Two strictly correlated electrons in a triple dot

In continuous three-dimensional space, the density ρ is a sum of normalized Gaussians ∝ exp(−a|r − R|²) with centres R on the z axis: weight 0.8 with a = 1 at z = 0, weight 0.4 with a = 1 at z = 1.5 and weight 0.8 with a = 1 at z = 3.5. At distance d the two electrons repel with 1/d. V is the least mean repulsion of any plan, a joint distribution of their positions with density ρ.

Bounds on V are rounded outwards (lower ones down, upper ones up). Percentages come from the printed numbers.

Let s be the distance from the z axis. Each electron has ⟨z⟩ = 1.7, a variance of 2.96 in z, and ⟨s²⟩ = 1.00. The mean d² is at most 4(2.96 + 1.00), which would need a fixed centre of mass. As 1/d is falling and convex in d², V ≥ 0.2512, which misses by 7.7% of V (in percentages, the best upper bound below stands for V). Independent electrons would repel by 0.547 (uncertified).

Putting them on opposite sides of the axis keeps ρ and maximizes d² = (z − z′)² + (s + s′)², which leaves a transport problem in the half-plane of (z, s). On a mesh, a plan that pairs cells gives an upper bound. A bilinear Kantorovich potential with u(r) + u(r′) ≤ 1/d everywhere gives V ≥ ∫ρu. Both allow for the curvature of 1/d, at most 2/d³, inside the cells, and for the density beyond the mesh.
cells | V ≥ | V ≤ | gap/V | time
18×6 | 0.245 | 0.276 | 11% | 0.3 s
30×10 | 0.2667 | 0.2733 | 2.4% | 0.5 s
48×16 | 0.27075 | 0.27254 | 0.66% | 3 s
72×24 | 0.27162 | 0.27229 | 0.25% | 27 s
108×36 | 0.271910 | 0.272189 | 0.10% | 280 s

Moving the dots, with their shapes fixed (72×24 cells):
centres | V ≥ | V ≤
0, 0.375, 0.875 | 0.4218 | 0.4234
0, 0.75, 1.75 | 0.3728 | 0.3740
0, 2.25, 5.25 | 0.2052 | 0.2058

The rest is uncertified, from the finest mesh. For an electron at a given z, the table has the density per unit length, the mean number to its left, its partner's mean position and distance, u on and off the axis, and half the Hartree potential on the axis, which an independent partner would give. Only the potentials' slopes are comparable.
z | per length | number to the left | partner's z | distance | u, s = 0 | u, s = 0.9 | ½v_H
−1 | 0.17 | 0.06 | 2.3 | 3.7 | 0.088 | 0.075 | 0.51
−0.5 | 0.36 | 0.19 | 2.8 | 3.7 | 0.122 | 0.109 | 0.62
0 | 0.48 | 0.41 | 3.2 | 3.7 | 0.155 | 0.140 | 0.69
0.5 | 0.43 | 0.64 | 3.5 | 3.7 | 0.188 | 0.171 | 0.72
1 | 0.34 | 0.83 | 3.6 | 3.6 | 0.222 | 0.200 | 0.71
1.5 | 0.28 | 0.99 | 3.1 | 3.6 | 0.255 | 0.225 | 0.68
2 | 0.23 | 1.12 | −0.3 | 3.4 | 0.234 | 0.205 | 0.66
2.5 | 0.25 | 1.23 | −0.3 | 3.6 | 0.197 | 0.175 | 0.67
3 | 0.38 | 1.39 | −0.1 | 3.7 | 0.162 | 0.144 | 0.68
3.5 | 0.46 | 1.60 | 0.2 | 3.8 | 0.128 | 0.114 | 0.67
4 | 0.35 | 1.81 | 0.6 | 3.8 | 0.095 | 0.082 | 0.60
4.5 | 0.17 | 1.94 | 1.0 | 3.8 | 0.062 | 0.050 | 0.49

The plan has a correlation coefficient of −0.67 along the axis and −0.88 across it. Its mean d² is 13.616, against the limit of 15.8, and d has mean 3.6851 and spread 0.19. With 1.23 electrons below z = 2.5, both lie on one side of it with probability 0.23; the least possible is 0.23, and independence gives 0.53.